Boundary terms in a cluster bound for the Hubbard model on a chain with hexagons and four sites per cell at n = 1/2

Spin-½ electrons move on an infinite one-dimensional lattice with sites A, B, C and D in each cell. Each cell's bonds, with the far end's cell offset in brackets, are of three types:
  α: A–D, B–C
  β: C–D, A–B(1)
  γ: B–C(1), D–A(1)
Each site has three bonds.

  H = −Σ_bonds t T_ij + Σ_sites U d_i,

with T_ij = Σ_σ (c†_iσ c_jσ + h.c.), n_i = n_i↑ + n_i↓ and d_i = n_i↑ n_i↓. Here t = 1 and U = 6. There are n = 1/2 electrons per site, or 2 per cell, and e is the ground-state energy per site.

Take the cluster A0 B0 B1 C1 D1 C2, with sites numbered 1 to 6 in that order. Sites are named by position, so B1 is site B of cell 1. Which equalities between the means of equivalent operators raise its lower bound on e most, starting from equal weights?

Bounds are rounded outwards (lower ones down, upper ones up). Gaps and percentages come from the printed numbers.

Averaging a ground state over the lattice's symmetries keeps its energy and gives equivalent terms equal means. All sites are equivalent. So if a cluster operator h has the same total coefficient, for each type of term, as one cell of H − μ Σ n_i, then 4e − 2μ = ⟨h⟩, which is at least the lowest level λ of h over all sectors of particle number and Sᶻ. Each bound has its own best μ, and a cluster's means refer to a mixture of the lowest states of h with the right density. The cluster has the bonds α 34, β 13 45, γ 24 36. Equal weights give
  h = −2 T_34 − (T_13 + T_24 + T_36 + T_45) + 4(d_1 + d_2 + d_3 + d_4 + d_5 + d_6) − μ[(2/3)(n_1 + n_2 + n_3 + n_4 + n_5 + n_6)],
and e ≥ −1.2435 at μ ≈ −0.28. The largest sector has 400 states. Some of the means that should agree are (uncertified)
  d_1 0.006, d_2 0.006, d_3 0.085;
  n_1 0.383, n_2 0.383, n_3 0.734.

Upper bounds come from trial states. Uncorrelated sites, filled at random so as to minimize just the on-site terms, have energy 0. A Hartree–Fock state (local spins up to 0.25, a net spin of 0.23 per site) gives e ≤ −0.8002. Matrix-product states of bond dimension 16, 40 and 100 give e ≤ −0.8214, −0.8493 and −0.8622. A gap is the distance from a lower bound to −0.8622, relative to the energy 0.8622 gained over the uncorrelated sites.

If operators F and G are equivalent in the lattice, a multiple of F − G may be added to h, and the best one forces ⟨F⟩ = ⟨G⟩. Below, operators are averaged over the permutations generated by (1 5)(2 6)(3 4). We write X_ij = Σ_σ (c†_iσ c_jσ + h.c.) n_i,−σ. For the five types of operator whose means disagree most, among simple ones on up to three orbitals, imposing just the most violated relation gives
  n_3 − n_1, with mean 0.351: e ≥ −1.1992;
  X_36 − X_24, with mean 0.204: e ≥ −1.1838;
  X_31 − X_13, with mean 0.204: e ≥ −1.1838;
  d_3 − d_1, with mean 0.079: e ≥ −1.1669;
  n_2 d_4 − n_3 d_6, with mean 0.0076: e ≥ −1.2343.
Each step below makes such trials and keeps the best, reoptimizing all coefficients. An arrow is a translation, and ~ another symmetry.
step | F | G | their sites | ⟨F⟩, ⟨G⟩ before | both after | lower bound | its rise as a share of the starting gap
1 | d_3 | d_1 | B1 ~ A0 | 0.085, 0.006 | 0.037 | −1.1669 | 20%
2 | d_1 | d_2 | A0 ~ B0 | 0.037, 0.005 | 0.023 | −1.1374 | 7.7%
3 | n_3 | n_2 | B1 → B0 | 0.600, 0.450 | 0.561 | −1.1269 | 2.8%
4 | n_2 | n_1 | B0 ~ A0 | 0.561, 0.378 | 0.500 | −1.1094 | 4.6%
5 | X_13 | X_31 | A0 B1 ~ B1 A0 | 0.139, 0.135 | 0.137 | −1.1091 | 0.1%
6 | X_24 | X_36 | B0 C1 → B1 C2 | 0.139, 0.135 | 0.137 | −1.1088 | 0.1%

Steps 5 and 6 bring in operators that h did not contain. Rounded to three decimals, the final certificate, at μ = −0.788, adds to h
  13.086(d_3 − d_1) + 6.542(d_1 − d_2) + 1.479(n_3 − n_2) + 0.739(n_2 − n_1) + 0.553(X_13 − X_31) + 0.552(X_24 − X_36).
With 0, 1, 2, … electrons the lowest levels are about 0.00, −1.77, −2.76, −2.859, −2.833, −2.19, −1.51, −0.59, 0.34, 2.21, 5.00, 16.34, 30.30. The proved minimum gives e ≥ [−2.8590 − 0.788 × 2]/4 ≥ −1.1088.

Optimizing the weights of H's terms imposes 4 relations and gives −1.1094. Whole families add to that:
family | more relations | lower bound | share of that gap closed
+ X_ij | 3 | −1.1088 | 0.2%
+ n_i d_j | 3 | −1.1089 | 0.2%
+ the families on up to two orbitals together | 6 | −1.1088 | 0.2%
The single families' largest mismatches at the optimized weights are X_13 0.139 against X_31 0.135; n_1 d_3 0.002 against n_3 d_1 0.001.
The last row took 0.2 s from a warm start, and the six chosen relations reach 100% of its gain over their starting point.

The gap 0.2466 of the best bound splits among the terms of H by the difference of their uncertified means:
term | coefficient per site | mean in the bound | in the best trial state | part of the gap
d_i | 6 | 0.01884 | 0.01150 | −0.0440
T_ij on α bonds | −0.5 | 0.77295 | 0.57055 | 0.1012
T_ij on β bonds | −0.5 | 0.83535 | 0.61881 | 0.1083
T_ij on γ bonds | −0.5 | 0.83531 | 0.67306 | 0.0811

Result: −1.1088 ≤ e ≤ −0.8622, a gap of 29%. The lower bound comes from step 6, as worked above. The best mean-field energy found, −0.8002, is too high by 0.0620 to 0.3086.